Five strictly correlated electrons in a row of two model atoms

On a continuous line, the density ρ is a sum of normalized peaks, with weights 3 for exp(−2|x|) and 2 for exp(−1.5|x − 6|). Pairs at distance d repel with w = 1/(d + 1). V is the least mean repulsion of any plan, a joint distribution of the five positions with density ρ.

Bounds on the repulsion are rounded outwards (lower ones down, upper ones up), but the terms of a sum to the nearest. Gaps come from the printed numbers.

Let N(x) be the mean number to the left of x. For falling, convex w, Seidl's plan is optimal (Colombo, De Pascale and Di Marino): draw t uniformly from (0, 1), and put the electrons where N(x) = t, t + 1, t + 2, t + 3 and t + 4. It keeps the count in every interval as steady as whole numbers allow. Here the electrons' territories meet at x = −0.20, 0.20, 2.69 and 6.00.

To bound its energy, cut t into K equal slices. Since w is convex, a pair's mean repulsion in a slice is at least w at its mean distance (Jensen), and at most the chord of w there, drawn across all distances that the positions' ranges allow (w at the least, if they are unbounded). For K = 5, with the chords from unrounded positions:
t | ranges of the positions | mean positions | repulsion ≥ | ≤
0 to 0.2 | −∞ to −1.01, −0.20 to −0.11, 0.20 to 0.31, 2.69 to 4.93, 6.00 to 6.15 | −1.508, −0.156, 0.256, 4.301, 6.072 | 0.4252 + 0.3618 + 0.1469 + 0.1166 + 0.7082 + 0.1833 + 0.1384 + 0.1982 + 0.1467 + 0.3609 ≥ 2.786 | 3.151
0.2 to 0.4 | −1.01 to −0.66, −0.11 to −0.03, 0.31 to 0.46, 4.93 to 5.39, 6.15 to 6.34 | −0.814, −0.072, 0.383, 5.185, 6.240 | 0.57405 + 0.45517 + 0.14288 + 0.12416 + 0.68729 + 0.15982 + 0.13676 + 0.17235 + 0.14584 + 0.48662 ≥ 3.084 | 3.117
0.4 to 0.6 | −0.66 to −0.46, −0.03 to 0.03, 0.46 to 0.66, 5.39 to 5.66, 6.34 to 6.61 | −0.5527, 0.0000, 0.5524, 5.5334, 6.4666 | 0.6440 + 0.4750 + 0.1411 + 0.1247 + 0.6442 + 0.1531 + 0.1339 + 0.1672 + 0.1446 + 0.5173 ≥ 3.145 | 3.171
0.6 to 0.8 | −0.46 to −0.31, 0.03 to 0.11, 0.66 to 1.01, 5.66 to 5.85, 6.61 to 7.07 | −0.383, 0.072, 0.814, 5.760, 6.815 | 0.6873 + 0.4552 + 0.1400 + 0.1220 + 0.5741 + 0.1495 + 0.1291 + 0.1682 + 0.1428 + 0.4866 ≥ 3.054 | 3.087
0.8 to 1 | −0.31 to −0.20, 0.11 to 0.20, 1.01 to 2.69, 5.85 to 6.00, 7.07 to ∞ | −0.256, 0.156, 1.469, 5.928, 7.740 | 0.7082 + 0.3670 + 0.1392 + 0.1112 + 0.4323 + 0.1477 + 0.1165 + 0.1832 + 0.1375 + 0.3556 ≥ 2.698 | 2.973

Averaging over the slices, with the last upper bound standing for V in gap/V:
K | V ≥ | V ≤ | gap/V | time
1 | 2.89 | 4.80 | 64% | <0.01 s
2 | 2.92 | 3.54 | 21% | 0.01 s
5 | 2.9534 | 3.0998 | 4.9% | 0.03 s
20 | 2.9668 | 2.9849 | 0.61% | 0.1 s
100 | 2.96868 | 2.97051 | 0.062% | 0.4 s
500 | 2.968847 | 2.969075 | 0.0077% | 2 s

The dual certificate is the Kantorovich potential u, whose slope at x is the leftward force from the other electrons when one is at x. With u(−∞) = 0, uncertified and from unrounded positions:
x | ρ | N(x) | the others | u′ | u
−2 | 0.055 | 0.027 | −0.2, 0.2, 3.6, 6.0 | 0.26 | 0.95
−1 | 0.41 | 0.203 | −0.1, 0.3, 4.9, 6.2 | 0.50 | 1.31
0 | 3.0 | 1.500 | −0.5, 0.5, 5.5, 6.5 | 0.04 | 1.87
1 | 0.41 | 2.798 | −0.3, 0.1, 5.8, 7.1 | −0.42 | 1.40
2 | 0.059 | 2.975 | −0.2, 0.2, 6.0, 8.5 | −0.17 | 1.13
3 | 0.024 | 3.007 | −2.7, −0.2, 0.2, 6.0 | −0.09 | 1.01
4 | 0.076 | 3.049 | −1.7, −0.2, 0.2, 6.0 | 0.01 | 0.97
5 | 0.33 | 3.223 | −1.0, −0.1, 0.3, 6.2 | 0.13 | 1.04
6 | 1.5 | 4.000 | −0.2, 0.2, 2.7, 13.7 | −0.08 | 1.20
7 | 0.33 | 4.777 | −0.3, 0.1, 1.0, 5.8 | −0.26 | 0.91
8 | 0.075 | 4.950 | −0.2, 0.2, 1.7, 6.0 | −0.15 | 0.71
9 | 0.017 | 4.989 | −0.2, 0.2, 2.3, 6.0 | −0.10 | 0.59

Moving the peaks, with their shapes fixed (K = 200):
centres | V ≥ | V ≤
0, 3 | 3.68265 | 3.68349
0, 4.5 | 3.22314 | 3.22391
0, 9 | 2.69898 | 2.69982
0, 12 | 2.55709 | 2.55805